An electron in a hard sphere with a square-planar field

In atomic units and without spin, H = ½p² + 50(x⁴ − 6x²y² + y⁴) in the continuum ball r < 1, with ψ = 0 at its wall. Enclose E, the lowest level with L_z ≡ 0 mod 4, even parity in y and odd parity in z. Levels are counted within that sector.

Bounds are rounded outwards (lower ones and floors down, upper ones up). Gaps come from the printed numbers.

Split off U = 50(x⁴ − 6x²y² + y⁴), which is at least −50 in the ball. The rest separates, and local energies bound its first levels:
level | orbital (m) | at least | with U = −50
1 | 2p (0) | 10.09 | −39.91
2 | 4f (0) | 24.41 | −25.59
3 | 3p (0) | 29.83 | −20.17
4 | 6h (0) | 43.76 | −6.24
5 | 6h (4) | 43.76 | −6.24
6 | 5f (0) | 54.25 | 4.25
7 | 4p (0) | 59.44 | 9.44
8 | 8k (0) | 67.94 | 17.94
9 | 8k (4) | 67.94 | 17.94
10 | 7h (0) | 84.06 | 34.06
11 | 7h (4) | 84.06 | 34.06
12 | 6f (0) | 93.81 | 43.81

Try f = r(1 − r)Y(1, 0), where Y(ℓ, m) are normalized spherical harmonics with Condon–Shortley signs, taken real and going as cos mφ.
  (x⁴ − 6x²y² + y⁴)Y(1, 0) = r⁴[(8√1155/1155)Y(5, 4)], and ⟨r⁴⟩ = 7/33.
With ⟨½p²⟩ = 21/2, E ≤ 10.5, and the variance is 40.41. Temple's bound E ≥ ⟨H⟩ − variance/(ρ − ⟨H⟩) needs a floor ρ under level 2 but above ⟨H⟩, and −25.59 is too low.

To raise it, replace U by sU − 50(1 − s), so that every level rises with s. A floor ρ for one level then stays valid at larger s. There, each negative root of (H − ρ)v = μ(H − ρ)²v in a basis gives a floor ρ + 1/μ for one of the levels below (Lehmann). With 100 polynomials, and each s chosen beforehand from their Ritz values:
s | floor used | new floors, from level 1 | seconds, given the matrices
0.15 | 43.81 for level 12 | −32.41, −18.12, −12.68, 0.72, 1.76, 11.76, 16.94, 24.74, 26.11, 41.14, 41.94 | 0.004
0.4 | 41.14 for level 10 | −19.94, −5.82, −0.26, 12.27, 15.02, 24.30, 29.43, 36.01, 39.65 | 0.004
0.45 | 39.65 for level 9 | −17.45, −3.38, 2.21, 14.57, 17.66, 26.82, 31.93, 38.24 | 0.004
0.55 | 38.24 for level 8 | −12.48, 1.47, 7.16, 19.16, 22.92, 31.85, 36.92 | 0.003
0.6 | 36.92 for level 7 | −9.99, 3.89, 9.63, 21.45, 25.54, 34.36 | 0.003
0.75 | 34.36 for level 6 | −2.54, 11.07, 17.02, 28.32, 33.36 | 0.003
0.85 | 33.36 for level 5 | 2.42, 15.82, 21.95, 32.83 | 0.003
1 | 32.83 for level 4 | 9.85, 22.86, 29.33 | 0.003
With ρ = 22.86 as the floor for level 2, the single function f gives E ≥ 10.500 − 40.41/12.36 ≥ 7.2. Three orthogonal functions, each normalized, do better:
function | row of H | row of H² | coefficient
r(1 − r)Y(1, 0) | 10.500, 2.711, 3.264 | 150.656, 229.268, 228.505 | 30
r(1 − r)(r − 5/8)Y(1, 0) | 2.711, 32.700, 3.793 | 229.268, 1614.053, 429.855 | −5
r⁵(1 − r)Y(5, 4) | 3.264, 3.793, 52.500 | 228.505, 429.855, 4672.855 | −1
That mixture has ⟨H⟩ ≈ 9348.79/926 ≈ 10.096, ⟨H²⟩ ≈ 102422.43/926 ≈ 110.607 and variance 8.68, so 9.41 ≤ E ≤ 10.10.

Lehmann's lower bound is Temple's for the best mixture. Here it and Ritz's upper bound use polynomials in r, x, y and z that vanish at the wall, and Δ ≈ 13.0 is the distance to level 2.
degree | functions | Lehmann from 22.86 | Ritz | gap/Δ | seconds, given the matrices
2 | 1 | 7.2 | 10.6 | 0.26 | 0.002
3 | 2 | 9.33 | 10.18 | 0.065 | 0.002
4 | 4 | 9.52 | 10.10 | 0.045 | 0.003
5 | 6 | 9.79 | 10.10 | 0.024 | 0.002
6 | 10 | 9.79 | 9.91 | 0.0092 | 0.004
8 | 20 | 9.843 | 9.858 | 0.0012 | 0.003
10 | 35 | 9.8518 | 9.8539 | 1.6e-4 | 0.003
12 | 56 | 9.85254 | 9.85278 | 1.8e-5 | 0.004
15 | 100 | 9.852730 | 9.852748 | 1.4e-6 | 0.006
The first floor, −25.59, is below E itself.

The best function has ⟨x⁴ − 6x²y² + y⁴⟩ ≈ −0.0108 (f has 0), and its largest weights are 0.9909 on Y(1, 0), 0.0078 on Y(5, 4), 0.0011 on Y(3, 0), 1.1e-4 on Y(5, 0) and 4.8e-5 on Y(9, 8) (uncertified).

Scaling the applied field:
factor | steps in s | level 2's floor before | after | lower | upper
0.1 | 1 | 19.41 | 24.40 | 10.0931 | 10.0932
0.3 | 2 | 9.41 | 24.28 | 10.0756 | 10.0757
0.7 | 6 | −10.59 | 23.69 | 9.9831 | 9.9832
1 | 8 | −25.59 | 22.86 | 9.8527 | 9.8528
1.3 | 9 | −40.59 | 12.71 | 9.6482 | 9.6488